Two-dimensional H at 0.4 bohr from a hard wall: a lower bound from the local energy, built term by term

An electron moves in the xz plane at distance r from a nucleus of charge 1 fixed at the origin. A hard wall confines it to z ≥ −0.4. E is the ground-state energy. In atomic units
  H = −∇²/2 + V, with V = −1/r.
A large variational calculation gives E ≈ −0.88110 (computed), and the continuum starts at 0. The task is to prove a lower bound without a basis set.

The configurations are |z| ≤ r with z ≥ −0.4. The lowest state is unique and has no nodes, so it is a function of r and z. With Δ = ∇²,
  |∇r|² = 1, |∇z|² = 1, ∇r·∇z = z/r, Δr = 1/r, Δz = 0.

The local energy of φ = exp(−S) is
  W = Hφ/φ = V + ΔS/2 − |∇S|²/2.
For any state ψ of this form, integration by parts gives ⟨ψ|H − W|ψ⟩ = ∫|∇ψ − ψ∇φ/φ|²/2 ≥ 0, so E ≥ inf W (Barta's inequality). Here S must be finite inside the region. It may have cusps, but no kink across a line, which would add a delta function to W. W is concave in the coefficients of S, so optimizing them is a convex problem with one constraint for each configuration, and only a few constraints are active. Adding a multiple of f to S changes W at the rate Δf/2 − ∇S·∇f. It can raise the best bound by at most its coefficient times the sum of these rates, weighted by the active constraints' Lagrange multipliers. Limits are for ε → 0⁺. Where W diverges, the constraint is that its leading coefficient is not negative, and the rates are those of that coefficient. The rates use the printed coefficients. Multipliers and optimized values are only computed. The multipliers add up to 1, apart from those where W diverges, and negligible ones are left out. “Proved” means that W ≥ the bound, with its denominators cleared, was verified rigorously for all configurations by Bernstein subdivision. Proved bounds are rounded down, and the gaps and their percentages come from the bounds and E as printed.

Start with S = αr + βz + γ ln(0.4 + z), for which
  W = (α − 2)/(2r) − α²/2 − γ/(2(0.4 + z)²) − (β + γ/(0.4 + z))²/2 − αz(β + γ/(0.4 + z))/r.
With γ = 0, β = 0 and α = 2, E ≥ −2 is proved, which leaves a gap of 1.1 to the computed E.
W is then constant, so every configuration is active.

Each new term comes from a scan of simple ones, with constants sized from the variational wave function. Every candidate in turn is added, with all the coefficients roughly optimized, and one is picked by how much of the gap it closes, with a penalty for a long Δf. The other candidates shown are sampled afterwards, favouring those that gain, but leaving out any that beat it or nearly tie. Pairs of the candidates shown are tried too, though some may be skipped. A pair is kept only if it looks clearly better than those tried that include the term picked and have no tiny coefficient. The search also tries dropping a term that it added earlier, or changing any constant in it. These tries are reported only when they are adopted.

Round 1. About 55 candidates are tried for a term δf, including these:
  f = ln(0.1 + r² − z²), Δf = 2/(0.1 + r² − z²) − 4r²/(0.1 + r² − z²)² + 4z²/(0.1 + r² − z²)².
  f = ln(0.5 + r + z), Δf = 1/(r(0.5 + r + z)) − 2/(0.5 + r + z)² − 2z/(r(0.5 + r + z)²).
  f = 1/(1 + r + z), Δf = −1/(r(1 + r + z)²) + 4/(1 + r + z)³ + 4z/(r(1 + r + z)³).
  f = z²/(1 + r)², Δf = 2/(1 + r)² − 10z²/(r(1 + r)³) + 6z²/(1 + r)⁴.
With all the coefficients optimized again:
  f | best δ | bound
  ln(0.1 + r² − z²) | no gain (meaning under about 1% of what is left to gain)
  ln(0.5 + r + z) | 0.37 | −1.40
  1/(1 + r + z) | −0.65 | −1.48
  z²/(1 + r)² | no gain
Keep ln(0.5 + r + z), so that S = αr + βz + γ ln(0.4 + z) + δ ln(0.5 + r + z).
With δ = 0.4, γ = −0.6, β = 0.13 and α = 1.54, E ≥ −1.42 is proved, which leaves a gap of 0.54.
At the optimum, the active constraints are:
  (1) r = 0.194, z = 0.194 (along +z): multiplier 0.55
  (2) r = 0.17, z = −0.17 (along −z): multiplier 0.28
  (3) r = 1/ε, z = 1/ε (far away, along +z): W → −α²/2 − αβ − β²/2, multiplier 0.17
Constraint (1) lies on r = z, where
  W = (α − 2)/(2z) + δ/(2z(0.5 + 2z)) − 2δ/(0.5 + 2z)² − γ/(2(0.4 + z)²) − (α + β + 2δ/(0.5 + 2z) + γ/(0.4 + z))²/2.

Round 2. About 50 candidates are tried for a term ηf, including these:
  f = 1/(0.5 + r + z), Δf = −1/(r(0.5 + r + z)²) + 4/(0.5 + r + z)³ + 4z/(r(0.5 + r + z)³).
  f = 1/(0.5 + r − z), Δf = −1/(r(0.5 + r − z)²) + 4/(0.5 + r − z)³ − 4z/(r(0.5 + r − z)³).
  f = r², Δf = 4. It makes ε²W → −2η² at r = 1/ε, z = 0, so η = 0.
  f = r² − z², Δf = 2. It makes ε²W → −2η² at r = 1/ε, z = 0, so η = 0.
  f = ln(3 + r + z), Δf = 1/(r(3 + r + z)) − 2/(3 + r + z)² − 2z/(r(3 + r + z)²).
  f = 1/(3 + r + z), Δf = −1/(r(3 + r + z)²) + 4/(3 + r + z)³ + 4z/(r(3 + r + z)³).
  f = r²/(0.2 + r), Δf = 4/(0.2 + r) − 5r/(0.2 + r)² + 2r²/(0.2 + r)³.
With all the coefficients optimized again:
  f | rates at (1), (2), (3) | weighted sum | best η | bound
  1/(0.5 + r + z) | 6.40, −11.8, 0 | 0.22 | no gain
  1/(0.5 + r − z) | −10.3, 14.0, 0 | −1.7 | −0.018 | −1.38
  ln(3 + r + z) | −0.33, 0.98, 0 | 0.093 | 0.49 | −1.38
  1/(3 + r + z) | 0.150, −0.327, 0 | −0.0091 | −1.9 | −1.39
  r²/(0.2 + r) | 1.4, 0.027, −1.7 | 0.49 | 0.49 | −1.21
Keep r²/(0.2 + r), so that S = αr + βz + γ ln(0.4 + z) + δ ln(0.5 + r + z) + ηr²/(0.2 + r).
With η = 0.5, δ = 0.48, γ = −0.6, β = −0.05 and α = 1.04, E ≥ −1.22 is proved, which leaves a gap of 0.34.
At the optimum, the active constraints are:
  (1) r = 0.344, z = 0.312 (at 25° to +z): multiplier 0.78
  (2) r = 0.2, z = −0.2 (along −z): multiplier 0.22
  (3) r = ε, z = 0 (at the origin, at 90° to +z): εW → α/2 + δ − 1, multiplier 0.88
Constraint (2) lies on r = −z, where
  W = −(α + 2δ − 2)/(2z) + 10η/(1 − 5z) + 125ηz/(2(1 − 5z)²) + 125ηz²/(1 − 5z)³ − γ/(2(0.4 + z)²) − (α − β − 10ηz/(1 − 5z) − 25ηz²/(1 − 5z)² − γ/(0.4 + z))²/2.

Round 3. About 50 candidates are tried for a term ζf, including these:
  f = r²/(1 + r), Δf = 4/(1 + r) − 5r/(1 + r)² + 2r²/(1 + r)³.
  f = 1/(0.7 + z), Δf = 2/(0.7 + z)³.
  f = r²/(2 + r), Δf = 4/(2 + r) − 5r/(2 + r)² + 2r²/(2 + r)³.
  f = r². It makes ε²W → −2ζ² at r = 1/ε, z = 0, so ζ = 0.
  f = 1/(3.4 + z), Δf = 2/(3.4 + z)³.
  f = ln(0.3 + r² − z²), Δf = 2/(0.3 + r² − z²) − 4r²/(0.3 + r² − z²)² + 4z²/(0.3 + r² − z²)².
With all the coefficients optimized again:
  f | rates at (1), (2), (3) | weighted sum | best ζ | bound
  r²/(1 + r) | 0.41, −0.022, 0 | 0.31 | 0.12 | −1.19
  1/(0.7 + z) | 2.2, −9.9, 0 | −0.46 | −0.31 | −1.13
  r²/(2 + r) | 0.31, 0.035, 0 | 0.25 | 0.061 | −1.21
  1/(3.4 + z) | 0.11, −0.41, 0 | −0.0044 | −3.8 | −1.21
  ln(0.3 + r² − z²) | 2.0, 3.3, 0 | 2.3 | 0.041 | −1.17
Keep 1/(0.7 + z), so that S = αr + βz + γ ln(0.4 + z) + δ ln(0.5 + r + z) + ηr²/(0.2 + r) + ζ/(0.7 + z).
With ζ = −0.3, η = 0.55, δ = 0.56, γ = −1, β = 0.07 and α = 0.88, E ≥ −1.14 is proved, which leaves a gap of 0.26.
At the optimum, the active constraints are:
  (1) r = 0.3, z = 0.15 (at 60° to +z): multiplier 0.52
  (2) r = 1/ε, z = 1/ε (far away, along +z): W → −α²/2 − αβ − αη − β²/2 − βη − η²/2, multiplier 0.19
  (3) r = 0.22, z = 0.22 (along +z): multiplier 0.17
  (4) r = 0.2, z = −0.2 (along −z): multiplier 0.12
  (5) r = ε, z = 0 (at the origin, at 90° to +z): εW → α/2 + δ − 1, multiplier 0.73
  (6) r = 0.4, z = ε − 0.4 (at the wall, along −z): ε²W → −γ²/2 − γ/2, multiplier 0.2

Round 4. About 50 candidates are tried for a term κf, including these:
  f = z²/(2 + r²), Δf = 2/(2 + r²) − 12z²/(2 + r²)² + 8r²z²/(2 + r²)³.
  f = ln(1 + r²), Δf = 4/(1 + r²)².
  f = ln(1 + r + z), Δf = 1/(r(1 + r + z)) − 2/(1 + r + z)² − 2z/(r(1 + r + z)²).
  f = ln(3 + r + z).
  f = ln(1 + r² − z²), Δf = 2/(1 + r² − z²) − 4r²/(1 + r² − z²)² + 4z²/(1 + r² − z²)².
With all the coefficients optimized again:
  f | rates at (1), (2), (3), (4), (5), (6) | weighted sum | best κ | bound
  z²/(2 + r²) | 0.42, 0, 0.15, −0.53, 0, 0 | 0.18 | 0.15 | −1.108
  ln(1 + r²) | 0.82, 0, 1.3, −0.083, 0, 0 | 0.64 | 0.099 | −1.073
  ln(1 + r + z) | −0.79, 0, −1.2, 2.5, 0.5, 0 | 0.050 | 0.11 | −1.126
  ln(3 + r + z) | −0.16, 0, −0.27, 0.83, 0.17, 0 | 0.095 | 0.31 | −1.112
  ln(1 + r² − z²) | 0.0041, 1, 1, 1, 0, 0 | 0.48 | 0.11 | −1.106
Keep ln(1 + r²), so that S = αr + βz + γ ln(0.4 + z) + δ ln(0.5 + r + z) + ηr²/(0.2 + r) + ζ/(0.7 + z) + κ ln(1 + r²).
With κ = 0.1, ζ = −0.33, η = 0.43, δ = 0.52, γ = −1, β = 0.07 and α = 0.96, E ≥ −1.081 is proved, which leaves a gap of 0.20.
At the optimum, the active constraints are:
  (1) r = 1, z = 0.45 (at 63° to +z): multiplier 0.35
  (2) r = 0.165, z = 0.165 (along +z): multiplier 0.29
  (3) r = 1.7, z = 1.7 (along +z): multiplier 0.14
  (4) r = 0.19, z = −0.19 (along −z): multiplier 0.13
  (5) r = 0.33, z = 0.11 (at 71° to +z): multiplier 0.09
  (6) r = ε, z = 0 (at the origin, at 90° to +z): εW → α/2 + δ − 1, multiplier 0.59
  (7) r = 0.4, z = ε − 0.4 (at the wall, along −z): ε²W → −γ²/2 − γ/2, multiplier 0.39

Round 5. About 50 candidates are tried for a term νf, including these:
  f = z/(0.2 + r)², Δf = 6z/(0.2 + r)⁴ − 6z/(r(0.2 + r)³).
  f = z/(0.2 + r), Δf = 2z/(0.2 + r)³ − 3z/(r(0.2 + r)²).
  f = ln(3 + r + z).
  f = ln(0.3 + r²), Δf = 4/(0.3 + r²) − 4r²/(0.3 + r²)².
  f = z³/(1 + r)³, Δf = 6z/(1 + r)³ − 21z³/(r(1 + r)⁴) + 12z³/(1 + r)⁵.
  f = r²/(2 + r).
With all the coefficients optimized again:
  f | best ν | bound
  z/(0.2 + r)² | −0.011 | −1.034
  z/(0.2 + r) | −0.062 | −1.043
  ln(3 + r + z) | no gain
  ln(0.3 + r²) | 0.027 | −1.068
  z³/(1 + r)³ | no gain
  r²/(2 + r) | no gain
Keep z/(0.2 + r)², so that S = αr + βz + γ ln(0.4 + z) + δ ln(0.5 + r + z) + ηr²/(0.2 + r) + ζ/(0.7 + z) + κ ln(1 + r²) + νz/(0.2 + r)².
With ν = −0.011, κ = 0.3, ζ = −0.24, η = 0.4, δ = 0.667, γ = −1, β = 0.04 and α = 0.668, E ≥ −1.041 is proved, which leaves a gap of 0.16.

So far, S = 0.668r + 0.04z − ln(0.4 + z) + 0.667 ln(0.5 + r + z) + 0.4r²/(0.2 + r) − 0.24/(0.7 + z) + 0.3 ln(1 + r²) − 0.011z/(0.2 + r)²
gives E ≥ −1.041. The gap is 14% of the first one, and 18% of the binding energy. Optimized, all the terms give −1.034, and leaving out one that was added earlier would give:
  without ln(0.5 + r + z): −1.88
  without r²/(0.2 + r): −1.11
  without 1/(0.7 + z): −1.09
  without ln(1 + r²): −1.13

The search went further. Those steps are left out, as each gained little or was not proved, but they did lead to a better bound. The best one proved is E ≥ −0.995, which leaves a gap of 0.11, and comes from
  S = 0.326r + 0.023z − ln(0.4 + z) + 0.84 ln(0.5 + r + z) + 1.04r²/(0.5 + r) − 0.18/(0.7 + z) + 0.01 ln(1 + r²) − 0.004z/(0.2 + r)² − 0.07z/(0.2 + r).